Raising a lower bound a few operators at a time: one C–C σ and one π bond and one lone pair of the molecule N#CC#CN with its C2–C3 bond stretched to 3.50 Å

The molecule C₃H₂N₂ (SMILES N#CC#CN, with its heavy atoms numbered from the left), with its C2–C3 bond stretched from 1.35 to 3.50 Å. Bond lengths in Å: C3–C4 1.21. We keep 6 electrons in 5 delocalized RHF/6-31G orbitals, named by their main parts, and freeze the other 28. Filled in the mean field: 1 = σ(C3–C4), 2 = sp(N5) + π(C3–C4), 3 = sp(N5) − π(C3–C4). Empty: 4 = π*(C3–C4), 5 = σ*(C3–C4).

Let a_p and b_p remove an up and a down electron from orbital p, and E_pq = a_p†a_q + b_p†b_q. Then H = Σ h_pq E_pq + ½ Σ (pq|rs) (E_pq E_rs − δ_qr E_ps) is defined by these rounded integrals, with h_pq = h_qp and (pq|rs) = (qp|rs) = (rs|pq). Any others are set to zero. That can drop small repulsion integrals, apart from their mean field, which we add to h. With that and the rounding, this H is only a model of the active space. Energies are in millihartree.
h11 = −3357, h22 = −2410, h33 = −2282, h44 = −2165, h55 = −1809, h12 = −11, h13 = 9, h14 = 4, h15 = 47, h23 = 161, h24 = 134, h25 = 1, h34 = −25, h35 = −3, h45 = −1
(11|11) = 724, (11|22) = 368, (11|33) = 440, (11|44) = 516, (11|55) = 692, (22|22) = 468, (22|33) = 392, (22|44) = 399, (22|55) = 381, (33|33) = 408, (33|44) = 412, (33|55) = 438, (44|44) = 503, (44|55) = 538, (55|55) = 707
(12|12) = 31, (13|13) = 57, (14|14) = 32, (15|15) = 131, (23|23) = 143, (24|24) = 76, (25|25) = 14, (34|34) = 107, (35|35) = 26, (45|45) = 51
(11|12) = 5, (11|23) = −136, (11|24) = −47, (11|25) = 2, (11|34) = −42, (11|45) = −2, (22|13) = −4, (22|15) = −38, (22|23) = 79, (22|24) = −5, (22|25) = −3, (22|34) = 79, (22|45) = 2, (33|12) = 2, (33|13) = −2, (33|14) = −2, (33|15) = 21, (33|23) = −8, (33|24) = 18, (33|34) = −12, (44|15) = −25, (44|23) = −70, (44|24) = −51, (55|12) = 4, (55|13) = −2, (55|15) = −19, (55|23) = −127, (55|24) = −58, (55|34) = −31
(12|13) = −40, (12|14) = −4, (12|15) = 2, (12|23) = −2, (12|24) = 2, (12|25) = −4, (12|34) = −2, (12|35) = −6, (12|45) = 37, (13|14) = −6, (13|23) = −3, (13|24) = −2, (13|34) = −3, (13|35) = 17, (13|45) = −48, (14|23) = −2, (14|24) = −2, (14|25) = 20, (14|35) = −26, (14|45) = −4, (15|23) = −19, (15|24) = 62, (15|25) = 3, (15|34) = −82, (23|24) = 42, (23|25) = −3, (23|34) = 76, (23|45) = 2, (24|34) = −38, (25|34) = −3, (25|35) = −17, (25|45) = −6, (34|45) = 2, (35|45) = −8

E₀ is the lowest energy of this finite-basis H for 6 electrons with total spin 0. ⟨H⟩ is linear in the moments γ_pq = ⟨E_pq⟩ and Γ(pq|rs) = ⟨E_pq E_rs⟩ − δ_qr γ_ps, the spin-free one- and two-electron reduced density matrices (RDMs). As H is real, we can take the state to be real, with γ_pq = γ_qp and Γ(pq|rs) = Γ(rs|pq) = Γ(qp|sr). Minimizing ⟨H⟩ over all values of the moments that meet a chosen set of necessary conditions is a semidefinite program, and gives a lower bound (the variational 2-RDM method, or bootstrap).

Our operators are the excitations E_pq, the triplet excitations M_pq = √6 b_p†a_q, the singlet pairs S_pq = b_q a_p + b_p a_q, the triplet pairs T_pq = √6 a_q a_p, the hole pairs S† and T†, and c_p = √2 a_p and c†. The square roots only clear fractions. Averaging a state over all directions of its spin leaves γ and Γ unchanged, so we always do so, for trial states too. Then γ and Γ determine the averages of our operators' products. Normal ordering gives
⟨E_pq†E_rs⟩ = δ_pr γ_qs + Γ(qp|rs)
⟨S_pq†S_rs⟩ = Γ(pr|qs) + Γ(ps|qr)
⟨T_pq†T_rs⟩ = Γ(pr|qs) − Γ(ps|qr)
For holes, add 2δ_pq w_rs + 2δ_rs w_pq − δ_ps w_rq − δ_rq w_ps to each Γ(pq|rs), where w = δ − γ.

The N-representability conditions that we impose are:
- Sum rules, two for the number of electrons and one for the total spin: Σ γ_pp = 6, Σ_r Γ(pq|rr) = 5γ_pq and Σ_r Γ(pr|rq) = −γ_pq.
- Box bounds: 0 ≤ γ_pp ≤ 2, 0 ≤ Γ(pp|qq) ≤ 4, and any other γ is within ±1 and Γ within ±2.
- ⟨A†A⟩ ≥ 0 for each single operator A above.
- The square O†O has ⟨O†O⟩ ≥ 0 for every real combination O of the operators in a chosen basis, so that their moment matrix ⟨A†B⟩ is positive semidefinite. It has a block for each type of operator, and the constant 1 counts as type E. Complete blocks give the P (S, T), Q (S†, T†) and G (E, M) conditions.

This H is small enough to diagonalize, so we do that first. To make a trial state, we take the main kets of the exact lowest state, and optimize and round their amplitudes. This trial state, which we don't normalize, gives an upper bound. In its kets, pq creates the singlet pair a_p†b_q† + a_q†b_p†, and pp creates a_p†b_p†.
ψ = 200|11 22 33⟩ − 23|11 22 44⟩ − 11|11 33 44⟩ − 10|11 23 44⟩ − 8|22 33 55⟩ − 4|13 22 45⟩ + 3|11 22 34⟩ + 3|15 22 34⟩ − 3|15 24 33⟩ − 3|22 33 44⟩ − 2|11 22 55⟩ + 2|12 33 45⟩ − |11 23 55⟩
Its energy is U ≈ −10199.556, and its correlation energy, counted from its first ket, is 40. The orbitals hold 1.99, 1.99, 1.97, 0.05 and 0.01 electrons, each rounded separately. By the gap we mean U minus the lower bound, and by a gain or loss a rise or fall of the lower bound. We also solve with complete blocks beforehand, and use that bound and E₀ to judge our progress and decide when to stop.

We start from 25 operators, and add 15 by a quick search that, after each solve, takes the candidate with the highest estimated gain per operator. That gives this basis:
Complete blocks: M
Block E: E15, E21, E24, E31, E34, E42, E43, E45, E51
Block S†: S11†, S22†, S23†, S33†, S44†, S55†
The bound is then −10208.02.

At each step we look for single operators or small groups that would rule out the current minimizer, and shortlist them, mainly by cheap estimates that use ψ. We try each candidate by solving again, and keep the one that raises the bound most per operator. Those that we show or work through are picked afterwards: the winner, and a sample that favours large gains and violations. Choices are made before rounding, and ties or very near ties are broken arbitrarily. Gains, losses and computed bounds follow from the rounded gaps, so a very small gain or loss shows as zero. Moments, matrix entries, weights and other diagnostics are each rounded from unrounded values, so they can disagree in the last digits, or show as zero when small. Numbers are computed in floating point unless they are called proved. Proved bounds are rounded outwards, and the windows between them come from the printed numbers, as do percentages. By the minimizer we mean the optimal moments, taken near their analytic centre if they aren't unique.

In tables, O combines the new operators, and perhaps some already in the basis, so that its square has a negative average at the minimizer.

Steps 1 and 2, showing only what we keep:
step | gap | add | O | ⟨O†O⟩ | in ψ | gain
1 | 8.46 | E23 | E24 − 0.9 E34 − 0.4 E23 − 0.15 E43 + 0.1 E42 + 0.1 E51 | −0.0060 | 0.0051 | 0.64
2 | 7.82 | T15†, T34† | T15† − 0.9 T34† | −0.029 | 0.0009 | 0.92

The dual solution is a certificate: it writes ⟨H⟩ as the bound plus nonnegative terms, such as weighted squares. A term's slack is its value in ψ, so the slacks add up to the gap and show where the bound, or ψ, falls short. In a tight certificate, an operator's square can therefore have a large weight only if the operator nearly annihilates ψ. A certificate's split into squares isn't unique, so squares that we quote in different places can come from different splits. If a square averages to −v at the minimizer, forcing it up to zero should raise the bound by about kv²/2, where k is its stiffness. A new operator often gains more than that, since it allows other squares too. One extra solve gives the stiffness of every square: 1/k = gᵀ(∇²Φ)⁻¹g, where g is the gradient of that average with respect to the independent moments, and Φ = −μ Σ log det is the interior-point solver's barrier, summed over the blocks and scalar inequalities, at the central path's point with μ = gap/200.

Step 3. The gap is 6.90. We try 34 candidates, and show 13.
Slack in each block or other part of the certificate, leaving out any that rounds to zero: single operators 0.1, E 1.0, M 5.0, S† 0.2, T† 0.6.
Terms with most slack, taking at most one from each block: the square of M45 + 0.57 M13 + 0.21 M21 + 0.21 M25 + … with weight 90 has 1.4; the square of E15 + 0.33 E24 − 0.31 E34 − 0.15 E23 + … with weight 409 has 0.9; the square of T15† − 0.24 T34† with weight 199 has 0.6.
(a) The minimizer has Γ(14|41) = −0.061 (−0.047 in ψ; coefficient 32 in ⟨H⟩, counting every term with this moment). For A = E14, B = E21 and C = E45,
⟨A†A⟩ = γ44 + Γ(14|41) = 0
⟨A†B⟩ = Γ(12|14) = −0.0009, ⟨B†B⟩ = γ11 + Γ(12|21) = 0.0162
⟨A†C⟩ = Γ(14|54) = −0.0003, ⟨B†C⟩ = Γ(12|45) = −0.0159, ⟨C†C⟩ = γ55 + Γ(45|54) = 0.0157
So O = A + 0.7B + 0.7C has ⟨O†O⟩ = −0.0016, against 0.0011 in ψ.
Adding E14 would give the enlarged matrix the lowest eigenvalue −0.0013, whose eigenvector's square has stiffness 2700, which suggests a gain of less than 0.01. It gains 0.03.
(b) The minimizer has γ44 = 0.061 (0.048 in ψ). For A = T24† and B = T34†,
⟨A†A⟩ = 6 − 3γ22 − 3γ44 + Γ(22|44) − Γ(24|42) = 0
⟨A†B⟩ = −3γ23 + Γ(23|44) − Γ(24|43) = −0.019, ⟨B†B⟩ = 6 − 3γ33 − 3γ44 + Γ(33|44) − Γ(34|43) = 0.004
So O = A + 0.9B has ⟨O†O⟩ = −0.031, against 0.0006 in ψ.
Adding T24† would give eigenvalue −0.020 and stiffness 2500, so we expect 0.50. It gains 0.92.
(c) The minimizer has Γ(15|15) = −0.104 (−0.078 in ψ; coefficient 131 in ⟨H⟩) and Γ(25|35) = 0.042 (0.010 in ψ; coefficient −34 in ⟨H⟩). For A = S55, B = S11 and C = S23,
⟨A†A⟩ = 2Γ(55|55) = 0.0133
⟨A†B⟩ = 2Γ(15|15) = −0.208, ⟨B†B⟩ = 2Γ(11|11) = 3.97
⟨A†C⟩ = 2Γ(25|35) = 0.084, ⟨B†C⟩ = 2Γ(12|13) = −0.01, ⟨C†C⟩ = Γ(22|33) + Γ(23|32) = 1.95
So O = A + 0.05B − 0.04C has ⟨O†O⟩ = −0.0011, against 0.0028 in ψ.
Adding S11, S23 and S55 would give eigenvalue −0.0012 and stiffness 14000, so we expect 0.01. They gain 0.01.
Gains from other candidates: E11 → 0.38; E12 → 0.26; E25 → 0.10; E32 → 0.10; E35 → 0.09; E53 → 0.04; E54 → 0.07; S14† → 0.00; S34† → 0.15; T23† → 0.08.
We keep T24†, which puts a triplet pair into sp(N5) + π(C3–C4) and π*(C3–C4). The operator T24† + 0.6 T34† puts an electron into the combination of orbitals φ2 + 0.6φ3 (where φ_p is orbital p), which already holds 2.00 electrons. So its square averages to only 0.000082 in ψ, against 0.00073 for T24† alone. The new certificate has T24† in the square of T24† + 0.42 T15† + 0.36 T34†, with weight 82, and its cross terms with T24† supply −60 of the coefficient −76 of Γ(24|43) in ⟨H⟩.

Step 4. The gap is 5.98. We try 39 candidates, and show 7.
Gains from some candidates: E11 → 0.19; E22 → 0.18; E25 → 0.19; E33 → 0.19; E35 → 0.20; S11, S23 and S55 → 0.07; S34† → 0.07.
A larger group can help where its members can't. So when progress is slow, we may also add many of a block's operators at once, and repeatedly drop those that the certificate needs least. Of the groups along the way that are small enough for one step (never over 14) and keep over 15% of the gain that the pruning starts with, we take the one that gains most per operator. Blocks that are hardly violated or lack fewer than four operators are left out. A dash means that the operators added gain too little to be worth pruning, or that pruning left no such group.
block | lowest eigenvalue if complete | missing operators | gain from all | group left by pruning | its gain | per operator
E | −0.018 | 16 | 3.54 | E12, E13, E14, E25, E33, E35, E54 | 2.49 | 0.36
S | −0.019 | 15 | 0.72 | S11, S22, S23, S33, S44, S55 | 0.59 | 0.10
S† | −0.010 | 9 | 0.77 | S12†, S13†, S15†, S24†, S34†, S45† | 0.72 | 0.12
T | −0.00069 | 10 | 0.00 | – | – | –
T† | −0.011 | 7 | 0.23 | – | – | –
We keep E12, E13, E14, E25, E33, E35 and E54.

Step 5. The gap is 3.49. We try 31 candidates, and show 13.
Slack by part: E 1.35, M 1.74, S† 0.29, T† 0.11.
Terms with most slack: the square of E15 − 0.39 E34 + 0.36 E24 − 0.14 E23 + … with weight 426 has 0.6; the square of M45 + 0.97 M22 + 0.71 M11 + 0.63 M33 + … with weight 25 has 0.5.
(a) The minimizer has Γ(15|15) = −0.100 (−0.078 in ψ; coefficient 131 in ⟨H⟩), Γ(25|35) = 0.029 (0.010 in ψ; coefficient −34 in ⟨H⟩), Γ(11|11) = 1.98, Γ(12|13) = 0.00, Γ(22|33) = 3.89, Γ(23|32) = −1.94 and Γ(55|55) = 0.0040. For O = S55 + 0.05 S11 − 0.03 S23,
⟨O†O⟩ = 2Γ(55|55) + 0.005Γ(11|11) + 0.0009[Γ(22|33) + Γ(23|32)] + 0.2Γ(15|15) − 0.12Γ(25|35) − 0.006Γ(12|13) = 0.0080 + 0.0099 + 0.0018 − 0.0200 − 0.0035 + 0.0000 = −0.0038, against 0.0018 in ψ.
Adding S11, S23 and S55 would give eigenvalue −0.0038 and stiffness 12000, so we expect 0.09. They gain 0.08.
(b) The minimizer has Γ(14|41) = −0.053 (−0.047 in ψ; coefficient 32 in ⟨H⟩) and Γ(25|53) = 0.0009 (0.0000 in ψ; coefficient −34 in ⟨H⟩). For A = E35, B = E25, C = E14 and D = E53,
⟨A†A⟩ = γ55 + Γ(35|53) = 0.0014
⟨A†B⟩ = Γ(25|53) = 0.00090, ⟨B†B⟩ = γ55 + Γ(25|52) = 0.0025
⟨A†C⟩ = Γ(14|53) = 0.0006, ⟨B†C⟩ = Γ(14|52) = −0.0012, ⟨C†C⟩ = γ44 + Γ(14|41) = 0.0026
⟨A†D⟩ = Γ(35|35) = −0.037, ⟨B†D⟩ = Γ(25|35) = 0.029, ⟨C†D⟩ = Γ(14|35) = 0.002, ⟨D†D⟩ = γ33 + Γ(35|53) = 1.95
So O = A − 0.8B − 0.5C + 0.03D has ⟨O†O⟩ = −0.0013, against 0.00052 in ψ.
Adding E53 would give eigenvalue −0.0012 and stiffness 220000, so we expect 0.16. It gains 0.26.
Gains from other candidates: the constant → 0.13; E22 → 0.06; E32 → 0.04; E52 → 0.21; S11 and S55 → 0.02; S12† → 0.05; S15† → 0.01; S24† → 0.01; S34† → 0.12; T23† → 0.08; T35† → 0.02.
We keep E53, which moves an electron from sp(N5) − π(C3–C4) to σ*(C3–C4).

Step 6. The gap is 3.23. We try 29 candidates, and show 6.
The minimizer has γ44 = 0.056 (0.048 in ψ) and Γ(22|33) = 3.892 (3.910 in ψ). For A = T23† and B = T24†,
⟨A†A⟩ = 6 − 3γ22 − 3γ33 + Γ(22|33) − Γ(23|32) = 0
⟨A†B⟩ = −3γ34 + Γ(22|34) − Γ(23|42) = −0.0044, ⟨B†B⟩ = 6 − 3γ22 − 3γ44 + Γ(22|44) − Γ(24|42) = 0.001
So O = A + 0.9B has ⟨O†O⟩ = −0.0071, against 0.00059 in ψ.
Adding T23† would give eigenvalue −0.0062 and stiffness 3800, so we expect 0.07. It gains 0.10.
Other candidates:
add | lowest eigenvector of the enlarged matrix | eigenvalue −v | eigenvector's square in ψ | k | kv²/2 | gain
E11, E22 | 0.7 E34 + 0.4 E24 − 0.3 E11 + 0.2 E15 + … | −0.0030 | 0.0024 | 19000 | 0.09 | 0.18
E52 | 0.6 E35 − 0.5 E25 + 0.4 E34 − 0.023 E52 + … | −0.0010 | 0.0016 | 220000 | 0.11 | 0.20
E55 | 0.6 E34 + 0.4 E45 − 0.3 E13 + 0.1 E55 + … | −0.00024 | 0.0010 | 260000 | 0.01 | 0.02
S12† | 0.6 S33† − 0.6 S12† + 0.4 S22† − 0.2 S23† + … | −0.0084 | 0.0019 | 1300 | 0.05 | 0.06
S34† | 0.7 S34† + 0.6 S22† + 0.4 S23† + 0.1 S33† + … | −0.0070 | 0.0025 | 2200 | 0.05 | 0.09
We keep E52, which moves an electron from sp(N5) + π(C3–C4) to σ*(C3–C4).

Step 7. The gap is 3.03. We try 28 candidates, and show 7.
The minimizer has Γ(15|15) = −0.100 (−0.078 in ψ; coefficient 131 in ⟨H⟩), Γ(11|11) = 1.98 and Γ(55|55) = 0.0029. For O = S55 + 0.05 S11,
⟨O†O⟩ = 2Γ(55|55) + 0.005Γ(11|11) + 0.2Γ(15|15) = 0.0058 + 0.0099 − 0.0200 = −0.0043, against 0.0012 in ψ.
Adding S11 and S55 would give eigenvalue −0.0041 and stiffness 12000, so we expect 0.10. They gain 0.09.
Other candidates:
add | eigenvector | −v | in ψ | k | kv²/2 | gain
E11, E22, E44, E55 | 0.5 E11 − 0.4 E24 + 0.4 E55 − 0.4 E34 + … | −0.0066 | 0.0011 | 13000 | 0.28 | 0.49
S12† | 0.7 S33† − 0.6 S12† + 0.3 S22† − 0.2 S23† + … | −0.0083 | 0.0019 | 1300 | 0.04 | 0.06
S14† | 0.8 S11† − 0.5 S14† + 0.2 S23† + 0.1 S33† + … | −0.00063 | 0.0013 | 8600 | <0.01 | 0.01
S34† | 0.7 S34† + 0.6 S22† + 0.4 S23† + 0.1 S33† + … | −0.0072 | 0.0025 | 2200 | 0.06 | 0.10
T14† | 0.8 T24† + 0.5 T15† − 0.3 T14† − 0.1 T34† | −0.0016 | 0.0018 | 14000 | 0.02 | 0.06
T23† | 0.7 T23† − 0.4 T34† + 0.4 T24† + 0.3 T15† | −0.0061 | 0.00041 | 3700 | 0.07 | 0.09
We keep E11, E22, E44 and E55. The sum E11 + E55 counts the electrons in σ(C3–C4) and σ*(C3–C4) together, and that number fluctuates much less than its parts: its variance is 0.0015 in ψ, against 0.012 for E11 alone. The new certificate has E11 in the square of E55 + 0.92 E11 − 0.47 E33 − 0.45 E22 + …, with weight 61.

Step 8. The gap is 2.543. We try 23 candidates, and show 10.
Terms with most slack: the square of E15 − 0.4 E34 + 0.37 E24 − 0.12 E43 + … with weight 449 has 0.6; the square of M11 + 0.94 M33 + 0.87 M22 + 0.85 M34 + … with weight 14 has 0.28.
For A = S23†, B = S44†, C = S45† and D = S55†,
⟨A†A⟩ = 2 − γ22 − γ33 + Γ(22|33) + Γ(23|32) = 0.008925
⟨A†B⟩ = 2Γ(24|34) = 0.18145, ⟨B†B⟩ = 4 − 4γ44 + 2Γ(44|44) = 3.884
⟨A†C⟩ = Γ(24|35) + Γ(25|34) = 0.0157, ⟨B†C⟩ = −2γ45 + 2Γ(44|45) = 0.000, ⟨C†C⟩ = 2 − γ44 − γ55 + Γ(44|55) + Γ(45|54) = 1.95
⟨A†D⟩ = 2Γ(25|35) = 0.0419, ⟨B†D⟩ = 2Γ(45|45) = 0.003, ⟨C†D⟩ = −2γ45 + 2Γ(45|55) = 0.00, ⟨D†D⟩ = 4 − 4γ55 + 2Γ(55|55) = 3.97
So O = A − 0.047B − 0.01C − 0.01D has ⟨O†O⟩ = −0.00011, against 0.00036 in ψ.
Adding S45† would give eigenvalue −0.00018 and stiffness 320000, so we expect 0.005. It gains 0.016.
Other candidates:
add | eigenvector | −v | in ψ | k | kv²/2 | gain
E32 | 0.7 E15 − 0.4 E24 − 0.3 E32 + 0.2 E45 + … | −0.0011 | 0.00088 | 45000 | 0.027 | 0.067
S11, S23, S55 | S55 + 0.05 S11 − 0.021 S23 | −0.0022 | 0.00093 | 19000 | 0.046 | 0.050
S11, S33, S55 | S55 + 0.05 S11 + 0.016 S33 | −0.0023 | 0.00065 | 19000 | 0.050 | 0.056
S11, S55 | S55 + 0.05 S11 | −0.0013 | 0.00086 | 19000 | 0.016 | 0.018
S12† | 0.7 S33† − 0.6 S12† + 0.4 S22† − 0.2 S23† + … | −0.0033 | 0.0017 | 2300 | 0.013 | 0.021
S14† | 0.7 S14† + 0.6 S23† − 0.3 S11† + 0.3 S22† + … | −0.00026 | 0.0014 | 13000 | <0.001 | 0.001
S24† | 0.8 S24† − 0.5 S22† + 0.4 S11† + 0.2 S33† + … | −0.0013 | 0.0019 | 9900 | 0.008 | 0.019
S34† | 0.6 S34† + 0.6 S22† − 0.3 S11† + 0.3 S23† + … | −0.0058 | 0.0021 | 2600 | 0.044 | 0.090
T14†, T25† | 0.7 T24† − 0.6 T14† − 0.4 T25† + 0.2 T34† + … | −0.0015 | 0.0015 | 17000 | 0.019 | 0.029
We keep S34†, which puts a singlet pair into sp(N5) − π(C3–C4) and π*(C3–C4). Since S34† puts an electron into the nearly full sp(N5) − π(C3–C4), it nearly annihilates ψ, and its square averages to only 0.0060 there. The new certificate has S34† in the square of S23† + 0.25 S34† + 0.19 S22† − 0.16 S33† + …, with weight 91, and its cross terms with S34† supply −14 of the coefficient −24 of Γ(33|34) in ⟨H⟩.

Step 9. The gap is 2.453. We try 23 candidates, and show 12.
Slack by part: single operators 0.07, E 1.53, M 0.58, S† 0.19, T† 0.08.
(a) The minimizer has Γ(14|41) = −0.052 (−0.047 in ψ; coefficient 32 in ⟨H⟩). For A = E14, B = E25 and C = E41,
⟨A†A⟩ = γ44 + Γ(14|41) = 0.00091
⟨A†B⟩ = Γ(14|52) = −0.00049, ⟨B†B⟩ = γ55 + Γ(25|52) = 0.0008
⟨A†C⟩ = Γ(14|14) = −0.0400, ⟨B†C⟩ = Γ(14|25) = −0.004, ⟨C†C⟩ = γ11 + Γ(14|41) = 1.94
So O = A + 0.6B + 0.02C has ⟨O†O⟩ = −0.00031, against 0.00030 in ψ.
Adding E41 would give eigenvalue −0.00070 and stiffness 120000, so we expect 0.029. It gains 0.061.
(b) The minimizer has γ44 = 0.053 (0.048 in ψ). For A = T24†, B = T14† and C = T25†,
⟨A†A⟩ = 6 − 3γ22 − 3γ44 + Γ(22|44) − Γ(24|42) = 0.0007
⟨A†B⟩ = −3γ12 + Γ(12|44) − Γ(14|42) = 0.0024, ⟨B†B⟩ = 6 − 3γ11 − 3γ44 + Γ(11|44) − Γ(14|41) = 0.0178
⟨A†C⟩ = −3γ45 + Γ(22|45) − Γ(24|52) = −0.0009, ⟨B†C⟩ = Γ(12|45) − Γ(15|42) = −0.0249, ⟨C†C⟩ = 6 − 3γ22 − 3γ55 + Γ(22|55) − Γ(25|52) = 0.0358
So O = A − 0.9B − 0.6C has ⟨O†O⟩ = −0.0021, against 0.0040 in ψ.
Adding T14† and T25† would give eigenvalue −0.0013 and stiffness 21000, so we expect 0.018. They gain 0.029, and separately they gain 0.024 and 0.004.
(c) The minimizer has γ44 = 0.053 (0.048 in ψ) and Γ(24|42) = −0.039 (−0.034 in ψ; coefficient 76 in ⟨H⟩). For A = S24† and B = S34†,
⟨A†A⟩ = 2 − γ22 − γ44 + Γ(22|44) + Γ(24|42) = 0.0020
⟨A†B⟩ = −γ23 + Γ(23|44) + Γ(24|43) = −0.00374, ⟨B†B⟩ = 2 − γ33 − γ44 + Γ(33|44) + Γ(34|43) = 0.0047
So O = A + 0.7B has ⟨O†O⟩ = −0.00093, against 0.00051 in ψ.
Adding S24† would give eigenvalue −0.0016 and stiffness 21000, so we expect 0.027. It gains 0.060.
Gains from other candidates: E32 → 0.046; S11, S23 and S55 → 0.056; S11, S33 and S55 → 0.064; S12† → 0.017; S13† → 0.002; S15† → 0.004; S45† → 0.014; T14† → 0.024; T23† → 0.006.
We keep E41, which moves an electron from σ(C3–C4) to π*(C3–C4). To see why E14 and E41 go together, note that E14|22 33 44⟩ = E41|11 22 33⟩. These kets have amplitudes −3 and 200 in ψ, so they cancel in E14 + 0.015 E41. Its square averages to 0.00010 in ψ, against 0.00053 for E14 alone.

Step 10. The gap is 2.392. We try 24 candidates, and show 6.
add | eigenvector | −v | in ψ | k | kv²/2 | gain
S11, S33, S55 | S55 + 0.05 S11 + 0.017 S33 | −0.0020 | 0.00078 | 21000 | 0.042 | 0.049
S12† | 0.7 S33† − 0.5 S12† + 0.5 S22† + 0.2 S11† + … | −0.0018 | 0.0017 | 3000 | 0.005 | 0.011
S12†, S45† | 0.7 S12† − 0.6 S33† − 0.4 S22† − 0.1 S44† + … | −0.0030 | 0.00082 | 2300 | 0.010 | 0.021
S24† | 0.7 S24† + 0.5 S23† + 0.4 S34† − 0.3 S11† + … | −0.0012 | 0.00018 | 28000 | 0.020 | 0.051
T12†, T13†, T23† | 0.6 T23† + 0.5 T12† + 0.4 T34† + 0.4 T13† + … | −0.0012 | 0.00024 | 7400 | 0.005 | 0.015
T14†, T25† | 0.7 T24† − 0.5 T14† − 0.3 T25† + 0.2 T15† + … | −0.0010 | 0.0012 | 22000 | 0.011 | 0.022
We keep S24†, which puts a singlet pair into sp(N5) + π(C3–C4) and π*(C3–C4). The operator S24† + 0.6 S34† puts an electron into the combination of orbitals φ2 + 0.6φ3, which already holds 2.00 electrons. So its square averages to only 0.00053 in ψ, against 0.0032 for S24† alone. The new certificate has S24† in the square of S24† + 0.76 S34† + 0.71 S23† + 0.27 S33† + …, with weight 116, and its cross terms with S24† supply 127 of the coefficient 152 of Γ(23|43) in ⟨H⟩.

Step 11. The gap is 2.341. We try 21 candidates, and show 9.
(a) The minimizer has Γ(45|45) = −0.0007 (0.004 in ψ; coefficient 51 in ⟨H⟩), Γ(35|35) = −0.034 (−0.019 in ψ; coefficient 26 in ⟨H⟩), Γ(15|15) = −0.093 (−0.078 in ψ; coefficient 131 in ⟨H⟩), Γ(11|11) = 1.99, Γ(13|13) = 0.01, Γ(14|14) = −0.033, Γ(33|33) = 1.95, Γ(34|34) = −0.243, Γ(44|44) = 0.048 and Γ(55|55) = 0.0039. For O = S55 + 0.3 S44 + 0.06 S33 + 0.05 S11,
⟨O†O⟩ = 2Γ(55|55) + 0.18Γ(44|44) + 0.0072Γ(33|33) + 0.005Γ(11|11) + 1.2Γ(45|45) + 0.24Γ(35|35) + 0.2Γ(15|15) + 0.072Γ(34|34) + 0.06Γ(14|14) + 0.012Γ(13|13) = 0.0404 (diagonal) − 0.0470 (cross terms) = −0.0066, against 0.0056 in ψ.
Adding S11, S33, S44 and S55 would give eigenvalue −0.0060 and stiffness 6500, so we expect 0.12. They gain 0.198.
(b) The minimizer has Γ(23|23) = 0.0148 (0.0123 in ψ; coefficient 143 in ⟨H⟩). For A = S22†, B = S33† and C = S15†,
⟨A†A⟩ = 4 − 4γ22 + 2Γ(22|22) = 0.014169
⟨A†B⟩ = 2Γ(23|23) = 0.029680, ⟨B†B⟩ = 4 − 4γ33 + 2Γ(33|33) = 0.06240
⟨A†C⟩ = 2Γ(12|52) = −0.00058, ⟨B†C⟩ = 2Γ(13|53) = 0.00079, ⟨C†C⟩ = 2 − γ11 − γ55 + Γ(11|55) + Γ(15|51) = 0.0080
So O = A − 0.48B + 0.1C has ⟨O†O⟩ = −0.000059, against 0.00017 in ψ.
Adding S15† would give eigenvalue −0.00015 and stiffness 28000, so we expect less than 0.001. It gains 0.001.
Gains from other candidates: E32 → 0.034; S11, S23 and S55 → 0.057; S12† → 0.007; S12† and S13† → 0.009; S12† and S45† → 0.011; S14† → 0.004; T14† → 0.013.
We keep S11, S33, S44 and S55. Note that S55|22 33 55⟩ = S11|11 22 33⟩. These kets have amplitudes −8 and 200 in ψ, so they cancel in S55 + 0.04 S11. Its square averages to 0.00072 in ψ, against 0.0068 for S55 alone. The new certificate has S11 in the square of S55 + 0.15 S44 + 0.05 S11 + 0.03 S33, with weight 71.

Step 12. The gap is 2.143. We try 27 candidates.
As a check, we then solve for each operator not yet in block E, with these gains: the constant → 0.000; E32 → 0.038.
And for each not yet in block S: S12 → 0.000; S13 → 0.000; S14 → 0.000; S15 → 0.000; S22 → 0.103; S23 → 0.259; S24 → 0.007; S25 → 0.000; S34 → 0.000; S35 → 0.000; S45 → 0.000.
And for each not yet in block S†: S12† → 0.002; S13† → 0.001; S14† → 0.003; S15† → 0.002; S25† → 0.000; S35† → 0.000; S45† → 0.009.
And for each not yet in block T†: T12† → 0.001; T13† → 0.000; T14† → 0.013; T23† → 0.002; T25† → 0.003; T35† → 0.008; T45† → 0.002.
The best of these is also the best of our candidates. We keep S23, which takes a singlet pair from sp(N5) + π(C3–C4) and sp(N5) − π(C3–C4).

With 25 operators added, the bound is −10201.440 and the gap is 1.884. We stop here, because little is left to gain in this way.

To judge what completing one block would gain, we can add up kv²/2 over the negative eigenvectors that it would have at the last minimizer:
block | lowest eigenvalue | Σ kv²/2 | gain
E | −0.0011 | 0.023 | 0.045
S | −0.0058 | 0.19 | 0.227
S† | −0.0015 | 0.009 | 0.020
T | 0.0017 | 0 | 0.000
T† | −0.00083 | 0.012 | 0.034
Completing every block, which gives all of P, Q and G, would leave a gap of 1.557. Adding the T1 and T2 conditions as well, ⟨O†O + OO†⟩ ≥ 0 for every cubic O, would leave 0.803.

To see which of the first 11 choices still matter, we take each out of the final basis in turn:
operators | gain when added | loss if removed now
E23 | 0.64 | 0.022
T15†, T34† | 0.92 | 0.724
T24† | 0.92 | 0.401
E12, E13, E14, E25, E33, E35, E54 | 2.49 | 2.34
E53 | 0.26 | 0.202
E52 | 0.20 | 0.227
E11, E22, E44, E55 | 0.49 | 0.286
S34† | 0.090 | 0.226
E41 | 0.061 | 0.151
S24† | 0.051 | 0.106
S11, S33, S44, S55 | 0.198 | 0.457

The sum-of-squares certificate for the conditions that we chose, rounded to rational numbers and verified in exact arithmetic, proves E₀ ≥ −10201.440. These are some of its main squares:
weight | operator | slack
663 | E15 − 0.17 E34 + 0.16 E24 − 0.08 E43 + … | 0.45
124 | E13 − 0.67 E12 − 0.53 E54 + 0.2 E14 + … | 0.18
115 | E34 − 0.61 E24 − 0.2 E11 + 0.15 E43 + … | 0.19
96 | M15 + 0.45 M24 − 0.35 M34 + 0.21 M22 + … | 0.10
59 | M24 + 0.88 M34 + 0.15 M22 + 0.09 M33 + … | 0.08
47 | S11† + 0.79 S22† + 0.51 S33† − 0.12 S34† + … | 0.06
Note that E15|15 22 34⟩ = 2 E43|11 22 33⟩ and E15|13 22 45⟩ = −E43|11 22 33⟩. In ψ, |15 22 34⟩, |13 22 45⟩ and |11 22 33⟩ have amplitudes 3, −4 and 200, so they cancel in E15 − 0.05 E43. Its square averages to 0.0062 in ψ, against 0.011 for E15 alone.

With the trial state, we have proved −10201.440 ≤ E₀ ≤ −10199.555, a window of 1.885, or 4.7% of ψ's correlation energy. Our earlier diagonalization gave E₀ ≈ −10200.357, so the lower bound is off by 1.083 and the upper by 0.802.